Onsager's bound for 30 line charges in a round harmonic trap

30 classical line charges (or point vortices) move in a plane: 15 of kind A (charge q = 1) and 15 of kind B (charge q = 2). A pair at distance r has the energy −qq′ ln r, and the trap gives each particle qρ²/2, where ρ is its distance from the centre. Enclose the lowest energy E₀.

Bounds are rounded outwards (lower ones down, upper ones up). Gaps come from the printed bounds.

Onsager's idea is to smear each charge over a disc of radius a. By Newton's theorem that can only lower the repulsions, and it adds the self-energy q²(1/8 − ½ ln a). The result is a charged fluid, whose energy is convex in its density, so it can't lie below the fluid's equilibrium.

The fluid. A layer that encloses the charge y balances at ρ² = y, and adds (y/2)(1 − ln y) per unit charge, whose integral is y²(3/8 − ¼ ln y). Here y runs from 0 to 45, so ρ runs from 0 to 6.7082 and the energy is −1167.748.

Smearing also raises a particle's trap energy by (1/4)qa². The two costs are least at a² = q, when the disc has the fluid's density, and then total q²(3/8 − ½ ln a). The table uses the unrounded a.
kind | a | cost each | cost in all
A | 1 | 0.375 | 5.625
B | 1.4142 | 0.80685 | 12.103
Subtracting 17.728 gives E₀ ≥ −1185.476.

The best of 300 numerical descents gives −1185.476 ≤ E₀ ≤ −1185.216. Its particles lie at these ρ:
kind | fluid | crystal | 2a | median distance to the nearest particle of any kind
A | 0.00–6.71 | 2 at 1.28–1.36, 2 at 2.09–2.44, 2 at 3.31–3.44, 2 at 3.88–4.16, 7 at 5.76–5.94 | 2.00 | 1.81
B | 0.00–6.71 | 1 at 1.20, 5 at 3.05–3.71, 9 at 5.46–5.57 | 2.83 | 2.21

Overlapping discs account for 11.3% of the gap (uncertified, from unrounded values): 8 AA pairs within 2.00, the closest at 1.76 (1.2%); 31 AB pairs within 2.41, the closest at 2.11 (4.4%) and 16 BB pairs within 2.83, the closest at 2.50 (5.7%). The rest is the smeared crystal's energy above the fluid's. Relative to Σq² = 75, the gap is 0.35%. Other shapes, each at its best size, do no better:
smearing | lower bound | gap
hollow rings | −1189.10 | 5.2%
Gaussian clouds | −1186.93 | 2.3%
discs of one radius, 1.291 | −1186.30 | 1.4%